Two-electron density-matrix bounds for 1,2,4-trioxolane (C₂H₄O₃) with C1–H2 at 1.6 Å, (6e, 6o)

The model geometry is C2, with these bond lengths in Å: C1–O1, C2–O1 1.41; C1–O3, C2–O2 1.40; O2–O3 1.42; C1–H1, C2–H4 1.09; C1–H2, C2–H3 1.10. Angles: C2–O1–C1 105°, O3–C1–O1 106°, H1–C1–O1 111°, H2–C1–O1 109°. Dihedrals: H1–C1–O1–C2 −130°, H2–C1–O1–C2 107°, C2–O1–C1–O3 about −14°. From there C1–H2 is set to 1.6 Å, the pieces moving rigidly. H is the Coulomb Hamiltonian of 6 electrons in the 6 natural orbitals of a singlet CASSCF/6-31G solution, with 17 inner orbitals kept full. This finite model is defined by its integrals in double precision, and its lower bounds say nothing about the continuum.

Orbitals (main atomic weights):
1: σ(C2–H4); C2 2p 37%, H4 1s 37%
2: σ(C2–O2); O2 2p 56%, C2 2p 33%
3: σ(C1–H2); H2 1s 49%, C1 2p 39%
4: σ*(C1–H2); H2 1s 50%, C1 2p 32%
5: σ*(C2–O2); C2 2p 41%, O2 2p 27%
6: σ*(C2–H4); H4 1s 55%, C2 2p 29%

The determinant Φ with occupations |222000⟩ lies at −302.2872 hartree. E is H's lowest singlet eigenvalue, in millihartree (mEh) from there, and −E will be called the correlation energy. How closely does each positivity condition bound E, and what does it forbid?

Energy bounds are rounded outwards (lower ones down, upper ones up). The gaps and percentages that follow come from the printed numbers, and are rounded down where marked ≥.

⟨H⟩ is linear in the one- and two-electron density matrices (the moments), so its minimum under conditions that every state obeys is a lower bound, here certified in interval arithmetic. The minimizing moments are called the optimum. With annihilators a, occupations n = a†a and their total N, ⟨B†B⟩ ≥ 0 for any linear combination B of monomials aa (D), a†a† (Q) or a†a (G). For aaa (T1) or a†aa (T2), the three-electron terms cancel in ⟨B†B + BB†⟩ ≥ 0. The moments are spin-invariant, and obey the sum rules ⟨X(N − 6)⟩ = ⟨XS_z⟩ = 0 for X = 1 or a†a. So the 6 electrons form 6 singlet and 9 triplet pairs, as do the 6 holes. The 372 distinct moments fill blocks of these sizes.
operators | size
D, Q, spin 0 | 21
D, Q, spin 1 | 15
G, spin 0 | 36
G, spin 1 | 36
T1, spin 1/2 | 70
T1, spin 3/2 | 20
T2, spin 1/2 | 216
T2, spin 3/2 | 90

H couples Φ by V = 170 mEh to a function with occupations |220200⟩ that lies Δ = 757 above it, so those two alone reach about Δ/2 − √(V² + Δ²/4) = −36. Full CI (175 singlet functions) gives a state Ψ with the leading weights |222000⟩ 0.935, |220200⟩ 0.043, |202020⟩ 0.0094, |022002⟩ 0.0062, |112002⟩ 0.0020, |112020⟩ 0.0014 and occupations 1.981, 1.975, 1.912, 0.088, 0.024, 0.019. Ψ proves E ≤ −78.0022 and is numerically exact, so a lower bound's gap to that is its own slack. Among cheaper upper bounds, CISD (55 functions) gives −75.1, CISDT (120 functions) gives −75.1 and CISDTQ (165 functions) gives −77.976.

In the ladder, Pauli caps each spin orbital at one electron. An eigenvalue is the least value of a condition's mean square over B with coefficients of norm 1, and the last column has those below −10⁻⁵ of the next two conditions, at each optimum.
conditions | E ≥ | gap | gap over −E | seconds | eigenvalues
D | −1678 | 1599.9978 | 2051% | 0.07 | Q −2.0, G −6.0
D+Pauli | −1382 | 1303.9978 | 1672% | 0.06 | Q −1.0, G −2.1
DQ | −126.5 | 48.4978 | 62% | 0.09 | G −0.32, T1 −0.070
DG | −79.999 | 1.9968 | 2.6% | 0.1 | Q −0.028, T1 −0.023
DQG | −79.331 | 1.3288 | 1.7% | 0.2 | T1 −0.0064, T2 −0.020
DQG+T1 | −78.0878 | 0.0856 | 0.11% | 0.3 | T2 −0.00097
DQG+T2 | −78.0069 | 0.0047 | 0.0060% | 1.6 | –
DQG+T1+T2 | −78.0069 | 0.0047 | 0.0060% | 1.7 | –

D alone lets orbital 3 [σ(C1–H2)] hold 2.96 electrons, and Pauli closes 19% of the D gap.

The D+Pauli optimum violates Q, for example on orbital 3 [σ(C1–H2)]. For B = a†₃↑a†₃↓, B†B = (1−n₃↑)(1−n₃↓) = 1 − n₃↑ − n₃↓ + n₃↑n₃↓ has the mean 0.044 in Ψ, but −0.975 in that optimum. In all, Q closes 96% of the D+Pauli gap. Imposing this inequality alone gives E ≥ −1129, or 20% of the gain from Q.

The DQ optimum violates G, for example on orbital 5 [σ*(C2–O2)]. For B = a†₅↑a₅↓, B†B = (1−n₅↑)n₅↓ = n₅↓ − n₅↑n₅↓ has the mean 0.001 in Ψ, but −0.015 in that optimum. In all, G closes 97% of the DQ gap. Imposing this inequality alone gives E ≥ −122.5, or 8.5% of the gain from G.

The DG optimum violates Q, for example on orbitals 2 [σ(C2–O2)], 3 [σ(C1–H2)] and 4 [σ*(C1–H2)]. Take B₁ = a†₄↑a†₄↓, B₂ = a†₃↑a†₃↓ and B₃ = a†₂↑a†₂↓.
rounded mean of | Ψ | DG
B₁†B₁ = (1−n₄↑)(1−n₄↓) = 1 − n₄↑ − n₄↓ + n₄↑n₄↓ | 0.956 | 0.956
B₂†B₂ = (1−n₃↑)(1−n₃↓) = 1 − n₃↑ − n₃↓ + n₃↑n₃↓ | 0.044 | 0.044
B₃†B₃ = (1−n₂↑)(1−n₂↓) = 1 − n₂↑ − n₂↓ + n₂↑n₂↓ | 0.010 | 0.010
B₁†B₂ = a₄↓a₄↑a†₃↑a†₃↓ = a†₃↑a†₃↓a₄↓a₄↑ | −0.205 | −0.205
B₁†B₃ = a₄↓a₄↑a†₂↑a†₂↓ = a†₂↑a†₂↓a₄↓a₄↑ | 0.000 | 0.001
B₂†B₃ = a₃↓a₃↑a†₂↑a†₂↓ = a†₂↑a†₂↓a₃↓a₃↑ | 0.000 | −0.018
For B = B₁ + 4B₂ + 3B₃, the last column gives ⟨B†B⟩ = 0.956 + 16×0.044 + 9×0.010 − 8×0.205 + 6×0.001 − 24×0.018 = −0.316, against 0.110 in Ψ. In all, Q closes 33% of the DG gap. Imposing this 3×3 block alone gives E ≥ −79.995, or 0.6% of the gain from Q. All of Q on these 3 orbitals gives E ≥ −79.994, or 0.7% of that gain.

The DQG optimum violates T1, for example on orbitals 1 [σ(C2–H4)], 3 [σ(C1–H2)], 5 [σ*(C2–O2)] and 6 [σ*(C2–H4)]. Take B₁ = a₅↓a₃↑a₁↑ and B₂ = a₆↓a₃↑a₁↑ (braces are anticommutators).
rounded mean of | Ψ | DQG
{B₁†, B₁} = n₁↑n₃↑n₅↓ + (1−n₁↑)(1−n₃↑)(1−n₅↓) = 1 − n₁↑ − n₃↑ − n₅↓ + n₁↑n₃↑ + n₁↑n₅↓ + n₃↑n₅↓ | 0.011 | 0.009
{B₂†, B₂} = n₁↑n₃↑n₆↓ + (1−n₁↑)(1−n₃↑)(1−n₆↓) | 0.002 | −0.001
{B₁†, B₂} = [n₁↑n₃↑ − (1−n₁↑)(1−n₃↑)]a†₅↓a₆↓ = −(1 − n₁↑ − n₃↑)a†₅↓a₆↓ | −0.001 | −0.006
The last column's −0.001 for B₂ is already impossible, and the cross term makes it worse. For B = B₁ + 2B₂, ⟨B†B + BB†⟩ = 0.009 − 4×0.001 − 4×0.006 = −0.019, against 0.015 in Ψ. In all, T1 closes 94% of the DQG gap. Imposing this 2×2 block alone gives E ≥ −79.324, or 0.6% of the gain from T1. All of T1 on these 4 orbitals gives E ≥ −79.184, or 12% of that gain.

The DQG optimum violates T2, for example on orbitals 1 [σ(C2–H4)], 4 [σ*(C1–H2)], 5 [σ*(C2–O2)] and 6 [σ*(C2–H4)]. Take B₁ = a†₄↑a₅↑a₁↑ and B₂ = a†₄↑a₆↑a₁↑.
rounded mean of | Ψ | DQG
{B₁†, B₁} = n₁↑(1−n₄↑)n₅↑ + (1−n₁↑)n₄↑(1−n₅↑) = n₄↑ − n₁↑n₄↑ + n₁↑n₅↑ − n₄↑n₅↑ | 0.011 | 0.009
{B₂†, B₂} = n₁↑(1−n₄↑)n₆↑ + (1−n₁↑)n₄↑(1−n₆↑) | 0.001 | −0.001
{B₁†, B₂} = [n₁↑(1−n₄↑) − (1−n₁↑)n₄↑]a†₅↑a₆↑ = (n₁↑ − n₄↑)a†₅↑a₆↑ | −0.002 | −0.006
The last column's −0.001 for B₂ is already impossible, and the cross term makes it worse. For B = B₁ + 2B₂, ⟨B†B + BB†⟩ = 0.009 − 4×0.001 − 4×0.006 = −0.019, against 0.007 in Ψ. In all, T2 closes 99.6% of the DQG gap. Imposing this 2×2 block alone gives E ≥ −79.323, or 0.6% of the gain from T2. All of T2 on these 4 orbitals gives E ≥ −78.966, or 28% of that gain.

The DQG+T1 optimum violates T2, for example on orbitals 2 [σ(C2–O2)], 3 [σ(C1–H2)] and 4 [σ*(C1–H2)]. Take B₁ = a†₃↓a₄↓a₄↑, B₂ = n₂↓a₃↑, B₃ = n₃↓a₃↑ and B₄ = n₄↑a₃↑, with {B₁†, B₂} = 0.
rounded mean of | Ψ | DQG+T1
{B₁†, B₁} = (1−n₃↓)n₄↑n₄↓ + n₃↓(1−n₄↑)(1−n₄↓) = n₃↓ − n₃↓n₄↑ − n₃↓n₄↓ + n₄↑n₄↓ | 0.99994 | 0.99993
{B₂†, B₂} = n₂↓n₃↑ + n₂↓(1−n₃↑) | 0.98750 | 0.98745
{B₃†, B₃} = n₃↑n₃↓ + (1−n₃↑)n₃↓ | 0.95602 | 0.95601
{B₄†, B₄} = n₃↑n₄↑ + (1−n₃↑)n₄↑ | 0.04398 | 0.04400
{B₁†, B₃} = a†₄↑a†₄↓a₃↓a†₃↓a₃↓a₃↑ = a†₄↑a†₄↓a₃↓a₃↑ | −0.20498 | −0.20500
{B₁†, B₄} = a†₄↑a₄↑a₃↑a†₄↑a†₄↓a₃↓ = −a†₄↑a†₄↓a₃↓a₃↑ | 0.20498 | 0.20500
{B₂†, B₃} = n₂↓n₃↑n₃↓ + n₂↓(1−n₃↑)n₃↓ = n₂↓n₃↓ | 0.94407 | 0.94504
{B₂†, B₄} = n₂↓n₃↑n₄↑ + n₂↓(1−n₃↑)n₄↑ = n₂↓n₄↑ | 0.04342 | 0.04241
{B₃†, B₄} = n₃↑n₃↓n₄↑ + (1−n₃↑)n₃↓n₄↑ = n₃↓n₄↑ | 0.00003 | 0.00003
For B = 5B₁ − 2B₂ + 3B₃ − 21B₄, the last column gives ⟨B†B + BB†⟩ = 25×0.99993 + 4×0.98745 + 9×0.95601 + 441×0.04400 − 30×0.20500 − 210×0.20500 − 12×0.94504 + 84×0.04241 − 126×0.00003 = −0.02568, against 0.06732 in Ψ. In all, T2 closes 95% of the DQG+T1 gap. Imposing this 4×4 block alone gains next to nothing. All of T2 on these 3 orbitals gives E ≥ −78.0875, or 0.4% of the gain from T2.

The optima's moments, here and above, are uncertified. In this selection, n with no arrow counts both spins.
rounded mean of | Ψ | DQG+T1+T2 | DQG+T1 | DQG | DQ
n₁ | 1.981 | 1.981 | 1.981 | 1.980 | 1.959
n₂ | 1.975 | 1.975 | 1.975 | 1.975 | 1.959
n₃ | 1.912 | 1.912 | 1.912 | 1.912 | 1.931
n₄ | 0.088 | 0.088 | 0.088 | 0.088 | 0.069
n₅ | 0.024 | 0.024 | 0.025 | 0.025 | 0.041
n₆ | 0.019 | 0.019 | 0.019 | 0.020 | 0.041
a†₄↑a†₄↓a₃↓a₃↑ | −0.205 | −0.205 | −0.205 | −0.205 | −0.210
a†₅↑a†₅↓a₂↓a₂↑ | −0.099 | −0.099 | −0.099 | −0.100 | −0.170
a†₆↑a†₆↓a₁↓a₁↑ | −0.081 | −0.081 | −0.081 | −0.084 | −0.137

So −78.0069 ≤ E ≤ −78.0022. CISD provably holds at least 75.1/79.331 ≥ 94.6% of the correlation energy by DQG, and 75.1/78.0069 ≥ 96.2% by DQG+T1+T2.